Classical Heisenberg spins on the square-octagon lattice, with J₁, J₂ and J₃

The infinite square-octagon lattice consists of the integer points (x, y) with exactly one coordinate divisible by 3, with metric R² = x² + y². Each site has a classical unit vector S in three dimensions, and H = Σ J Sᵢ·Sⱼ, counting each pair once, with couplings labelled by symmetry class.

class | R² | example | pairs per site
1 | 1 | (1,0) to (2,0) | 1/2
2 | 2 | (1,0) to (0,1) | 1
3 | 4 | (−1,0) to (1,0) | 1/2

Bound the ground-state energy per site, E₀, for (J₁, J₂, J₃) = (6, 2, 1), (−10, 5, 1), (−4, 1, 1) and (8, 3, 3).

The Luttinger–Tisza method relaxes |S| = 1 on every site to ⟨|S|²⟩ = 1 on average. The energy is then a quadratic form in Fourier modes, so E₀ ≥ min λ(k), where λ is the lowest eigenvalue of Λ = ½ Σ J e^(ik·r), summed over the separations r from one sublattice to another. Here k·r = ux + vy, and the sublattices are those of (0,1), (1,0), (0,2) and (2,0). The nonzero upper entries are
Λ₁₂ = (1/2)J₂ e^(i(u−v))
Λ₁₃ = (1/2)J₁ e^(iv) + (1/2)J₃ e^(−2iv)
Λ₁₄ = Λ₂₃ = (1/2)J₂ e^(i(−u−v))
Λ₂₄ = (1/2)J₁ e^(iu) + (1/2)J₃ e^(−2iu)
Λ₃₄ = (1/2)J₂ e^(i(−u+v))

Symmetric points of the zone, with some exact eigenvalues, are:
k₁ = (0°, 0°): (−J₁ − J₃)/2 (×2), (J₁ − 2J₂ + J₃)/2, (J₁ + 2J₂ + J₃)/2
k₂ = (60°, 0°): (−J₁ − J₃)/2, (J₁ − J₃)/2, and two more
k₃ = (60°, 60°): (J₃ − J₁ − 2J₂)/2, (J₁ − J₃)/2 (×2), (2J₂ + J₃ − J₁)/2

For (6, 2, 1), in terms of each class's mean C = ⟨Sᵢ·Sⱼ⟩, the energy per site is E = 3C₁ + 2C₂ + (1/2)C₃ ≥ −11/2. A squared sum of the spins a, b, c, … of a cluster is never negative, and averaging it over the cluster's symmetry images constrains these means. Brackets give the classes of its pairs.
On the right triangle a (−1,0), b (1,0), c (0,1) [ac, bc in class 2; ab in 3], ⟨|a + b + 2c|²⟩ = 6 + 8C₂ + 2C₃, so L₁ = 3 + 4C₂ + C₃ ≥ 0. So E + 9/2 = (1/2)L₁ + 3(1 + C₁) ≥ 0.
In floating point, λ = −7/2, −7/2, −9/2 at the symmetric points. The least found is −9/2, at k₃.
Collinear spins at azimuth k·r + φ on the site at r (one φ for each sublattice), with k = (60°, 60°), φ = (0°, 180°, 120°, −60°), all at polar angle 90° (as whenever none is given), have C = (−1, −1, 1) and E = −9/2. So E₀ = −9/2. Relative to the size of the upper bound, the gaps were 22% (bonds) and 0 (squares). The lower bound used only ⟨|S|²⟩ = 1, so it holds for every mode. The uniform mode has eigenvalue 11/2, so at magnetization M, E ≥ −9/2 + 10M², and a field h ≥ 20, which adds −hM, saturates the spins.

For (−10, 5, 1), E = −5C₁ + 5C₂ + (1/2)C₃ ≥ −21/2. Better, E + 19/2 = (1/2)L₁ + 5(1 − C₁) + 3(1 + C₂) ≥ 0.
Here λ = −19/2, −6.5711, −11/2 at the symmetric points. The least found is −19/2, at k₁.
Collinear spins with k = (0°, 0°), φ = (0°, 180°, 0°, 180°) have C = (1, −1, 1) and E = −19/2. So E₀ = −19/2. The gaps were 11% (bonds) and 0 (squares).

For (−4, 1, 1), E = −2C₁ + C₂ + (1/2)C₃ ≥ −7/2.
On the square a (0,−1), b (−1,0), c (1,0), d (0,1) [ab, ac, bd, cd in 2; ad, bc in 3], ⟨|a + b + c + d|²⟩ = 4 + 8C₂ + 4C₃, so L₂ = 1 + 2C₂ + C₃ ≥ 0. So E + 5/2 = (1/2)L₂ + 2(1 − C₁) ≥ 0.
Here λ = −5/2, −5/2, −5/2 at the symmetric points. The least found is −5/2, at every k sampled.
Collinear spins with k = (0°, 0°), φ = (0°, 180°, 0°, 180°) have C = (1, −1, 1) and E = −5/2. So E₀ = −5/2. The gaps were 40% (bonds) and 0 (squares).

For (8, 3, 3), E = 4C₁ + 3C₂ + (3/2)C₃ ≥ −17/2. Better, E + 11/2 = (3/2)L₂ + 4(1 + C₁) ≥ 0.
Here λ = −11/2, −11/2, −11/2 at the symmetric points. The least found is −11/2, at every k sampled.
Collinear spins with k = (0°, 0°), φ = (0°, 0°, 180°, 180°) have C = (−1, 0, −1) and E = −11/2. So E₀ = −11/2. The gaps were 55% (bonds) and 0 (squares).